The spinless Salpeter equation for a particle of mass 1 in an algebraic well

In the continuum in three dimensions (ħ = c = 1), H = √(p² + 1) + V(r), with V = −2.5/(1 + 0.01r²)². Bound the lowest level E for ℓ = 0, 1 and 2. Gaps are relative to the binding energy below 1.

Bounds are rounded outwards (lower ones down, upper ones up). Gaps and other percentages come from the printed numbers.

Two local substitutes for the root give lower bounds. One is Herbst's inequality, which in the sector ℓ is |p| ≥ C/r with C = 2Γ(ℓ/2 + 1)²/Γ(ℓ/2 + ½)². It's applied after √(p² + 1) ≥ s|p| + √(1 − s²) for any s in [0, 1]. The other uses that the square root is operator monotone: for any φ(r), 1 + p² ≥ M = 1 + φ′ + (2ℓ + 2)φ/r − φ², so H ≥ V + √M if M ≥ 0. From above, the root lies below each tangent (1 + p² + μ²)/(2μ), which gives a Schrödinger operator, and Ritz's method can take it exactly in momentum space. All bounds are proved in interval arithmetic. Brackets show the gap to the best bound on the other side.

For ℓ = 0, where the binding energy is about 2.08 (uncertified):
- With C = 2/π and s = 0.42, V + 0.42C/r ≥ −2.214, with its minimum at r ≈ 1.4, and the mass adds about 0.908, so E ≥ −1.31 (11%).
- φ = 8.7r/(25 + r²) gives M = 1 + 26.1/(25 + r²) − 93.09r²/(25 + r²)² and E ≥ −1.105 (1.0%), tightest at r ≈ 2.1.
- φ = 4.3r/(25 + r²) + 0.84r/√(25 + r²) gives M = 1 + 2.52/√(25 + r²) + 12.9/(25 + r²) − 0.7056r²/(25 + r²) − 8.064r²/(25 + r²)^(3/2) − 27.09r²/(25 + r²)² and E ≥ −1.095 (0.56%), tightest at r ≈ 2.0.
- The best φ solves a Klein–Gordon problem: a validated node count shows 1 + p² ≥ max(−1.0855 − V, 0)², so E ≥ −1.0855 (0.10%).
- The nonrelativistic tangent μ = 1 adds 1 to the level of p²/2 + V, at most −2.05330, so E ≤ −1.0533 (1.5%).
- The tangent μ = 1.21 adds about 1.01822 to the level of p²/2.42 + V, at most −2.09166, so E ≤ −1.0734 (0.58%).
- The radial function e^(−0.76r) has ⟨V⟩ ≈ −2.27949 and ⟨p²⟩ = 0.5776, so Jensen's inequality would put its kinetic term below 1.25603. Its momentum density, ∝ p²/(p² + 0.5776)⁴, gives about 1.22678, so E ≤ −1.0527 (1.6%).
- Polynomials of 4, 6 and 8 terms times e^(−1.5r) give E ≤ −1.083041, −1.083381 and −1.083385 (1.3 s).
So −1.0855 ≤ E ≤ −1.083385, a gap of 0.10%. The last Ritz step gained 0.19% of that.

For ℓ = 1, where the binding energy is about 1.84 (uncertified):
- With C = π/2 and s = 0.59, V + 0.59C/r ≥ −1.854, with its minimum at r ≈ 2.2, and the mass adds about 0.807, so E ≥ −1.05 (12%).
- φ = 10r/(25 + r²) gives M = 1 + 50/(25 + r²) − 120r²/(25 + r²)² and E ≥ −0.866 (1.6%), tightest at r ≈ 2.9.
- φ = 5.2r/(25 + r²) + 15.8r/(100 + r²) gives M = 1 + 26/(25 + r²) + 79/(100 + r²) − 37.44r²/(25 + r²)² − 164.32r²/((100 + r²)(25 + r²)) − 281.24r²/(100 + r²)² and E ≥ −0.847 (0.62%), tightest at r ≈ 2.6.
- The best φ gives E ≥ −0.8380 (0.13%).
- The nonrelativistic tangent μ = 1 adds 1 to the level of p²/2 + V, at most −1.77428, so E ≤ −0.7742 (3.5%).
- The tangent μ = 1.34 adds about 1.04313 to the level of p²/2.68 + V, at most −1.86552, so E ≤ −0.8223 (0.85%).
- The radial function r e^(−0.94r) has ⟨V⟩ ≈ −2.15246 and ⟨p²⟩ = 0.8836, so Jensen's inequality would put its kinetic term below 1.37245. Its momentum density, ∝ p⁴/(p² + 0.8836)⁶, gives about 1.34259, so E ≤ −0.8098 (1.5%).
- Polynomials of 4, 6 and 8 terms times r e^(−2r) give E ≤ −0.835502, −0.835653 and −0.835656 (1.7 s).
So −0.8380 ≤ E ≤ −0.835656, a gap of 0.13%. The last Ritz step gained 0.13% of that.

For ℓ = 2, where the binding energy is about 1.61 (uncertified):
- With C = 8/π and s = 0.68, V + 0.68C/r ≥ −1.532, with its minimum at r ≈ 2.8, and the mass adds about 0.733, so E ≥ −0.80 (12%).
- φ = 11r/(25 + r²) gives M = 1 + 77/(25 + r²) − 143r²/(25 + r²)² and E ≥ −0.642 (2.2%), tightest at r ≈ 3.3.
- φ = 5r/(25 + r²) + 18.4r/(100 + r²) gives M = 1 + 35/(25 + r²) + 128.8/(100 + r²) − 35r²/(25 + r²)² − 184r²/((100 + r²)(25 + r²)) − 375.36r²/(100 + r²)² and E ≥ −0.619 (0.73%), tightest at r ≈ 2.9.
- The best φ gives E ≥ −0.6095 (0.14%).
- The nonrelativistic tangent μ = 1 adds 1 to the level of p²/2 + V, at most −1.51061, so E ≤ −0.5106 (6.1%).
- The tangent μ = 1.45 adds about 1.06983 to the level of p²/2.9 + V, at most −1.66190, so E ≤ −0.5920 (1.1%).
- The radial function r² e^(−1.1r) has ⟨V⟩ ≈ −2.04198 and ⟨p²⟩ = 1.21, so Jensen's inequality would put its kinetic term below 1.48661. Its momentum density, ∝ p⁶/(p² + 1.21)⁸, gives about 1.45562, so E ≤ −0.5863 (1.4%).
- Polynomials of 4, 6 and 8 terms times r² e^(−2r) give E ≤ −0.607298, −0.607303 and −0.607310 (1.7 s).
So −0.6095 ≤ E ≤ −0.607310, a gap of 0.14%. The last Ritz step gained 0.32% of that.

The step from ℓ = 0 to ℓ = 1 is therefore between 0.2453 and 0.2499.